Stability against breakup of a negative biexciton with hole mass 1 and electron masses 10, 10 and 3

Five point charges move in continuous three-dimensional space, with H = Σ pᵢ²/2mᵢ + Σᵢ<ⱼ qᵢqⱼ/rᵢⱼ and ħ = 1. Particles 1 to 5 have charges −1, −1, −1, +1, +1 and masses 10, 10, 3, 1, 1. E is the bottom of the spectrum, at zero total momentum, with identical particles symmetric in space. Labels such as 14 name groups of particles. Is there a bound state, and by how much?

All bounds are rounded outwards (lower ones down, upper ones up). Percentages come from the printed numbers and, except the first trial function's, are rounded down.

By the HVZ theorem the continuum starts at the lowest breakup into two fragments. A trial energy proves binding only against lower bounds on those. A fragment with no attraction counts as 0, and a pair with attraction −g/r and ν = 1/mᵢ + 1/mⱼ has −g²/(2ν). Triples are bounded below by a verified local energy (Barta) or by their pairs, and quadruples by a splitting into triples or by H₂'s clamped-nuclei curve. Upper bounds come from Gaussians or from their own breakups. Rounded outwards:
14, 15, 24, 25: g = 1, ν = 1.1, energy [−0.45455, −0.45454]
34, 35: g = 1, ν = 4/3, energy −0.375
124, 125: [−0.50327, −0.50179], at least 10% below its pair 14
134, 135, 234, 235: [−0.46355, −0.46070], at least 1.3% below its pair 14
145, 245: [−0.47997, −0.47748], at least 5.0% below its pair 14
345: [−0.39500, −0.39213], at least 4.5% below its pair 34
1234, 1235: [−0.70580, −0.50179]
1245: [−1.03624, −0.97982]
1345, 2345: [−0.96557, −0.87702]

The breakups, up to symmetry, are:
fragments | their charges | energy
1245 + 3 | 0, −1 | [−1.03624, −0.97982]
134 + 25 | −1, 0 | [−0.91810, −0.91524]
1345 + 2 | 0, −1 | [−0.96557, −0.87702]
124 + 35 | −1, 0 | [−0.87827, −0.87679]
1234 + 5 | −2, +1 | [−0.70580, −0.50179]
145 + 23 | +1, −2 | [−0.47997, −0.47748]
345 + 12 | +1, −2 | [−0.39500, −0.39213]
123 + 45 | −3, +2 | 0
The lowest is 1245 + 3.

A first trial function is exp(−Σ aᵢⱼrᵢⱼ²), with a₁₄ = a₁₅ = a₂₄ = a₂₅ = 0.10, a₃₄ = a₃₅ = 0.0011 and the rest zero. Its kinetic energy is (3/2)Σaν ≈ (3/2)(4 × 0.10 × 1.1 + 2 × 0.0011 × 4/3) ≈ 0.664. Each ⟨1/r⟩ is √(8/(πΩ)), where Ω is the pair's resistance in a network of conductances aᵢⱼ: Ω₁₂ = 10.00, Ω₁₃ = Ω₂₃ = 459.5, Ω₁₄ = Ω₁₅ = Ω₂₄ = Ω₂₅ = 7.486, Ω₃₄ = Ω₃₅ = 457.0, Ω₄₅ = 9.945. The potential energy is 0.5046 + 2 × 0.07444 − 4 × 0.5832 − 2 × 0.07465 + 0.5060 ≈ −1.323. The total, about −0.659, is 36% short of −1.03624.

Sums of such Gaussians, symmetrized and with every aᵢⱼ locally optimized as a random search adds terms, under a growing cap on their widths, give in ball arithmetic the upper bounds U. Margins are relative, and rounded down.
Gaussians | U | margin below −1.03624 | below −0.97982 (no proof) | seconds
1 | −0.849 | −18.1% | −13.4% | 0.09
4 | −0.954 | −7.94% | −2.64% | 0.4
12 | −0.983 | −5.14% | 0.324% | 1.1
35 | −1.00176 | −3.33% | 2.23% | 2.6
100 | −1.00583 | −2.94% | 2.65% | 7.3
300 | −1.00648 | −2.88% | 2.72% | 37

The best U is 0.027 below the fragments' own upper bound, but two upper bounds prove nothing. Binding stays unproved until 1245 + 3 can be shown to lie above −1.00648. A separate splitting of H into triples gives E ≥ −1.6397, so the binding energy is at most 0.660.

In the last trial state (⟨1/r⟩ is rounded so as to raise the energy, and ⟨r⟩ is uncertified):
pairs | qᵢqⱼ | ⟨1/r⟩ | ⟨r⟩ | ⟨r⟩ of the pair alone
12 | +1 | 0.46223 | 2.52 | –
13, 23 | +1 | 0.32205 | 3.83 | –
14, 15, 24, 25 | −1 | 0.67542 | 2.25 | 1.65
34, 35 | −1 | 0.42904 | 3.53 | 2.00
45 | +1 | 0.44049 | 2.92 | –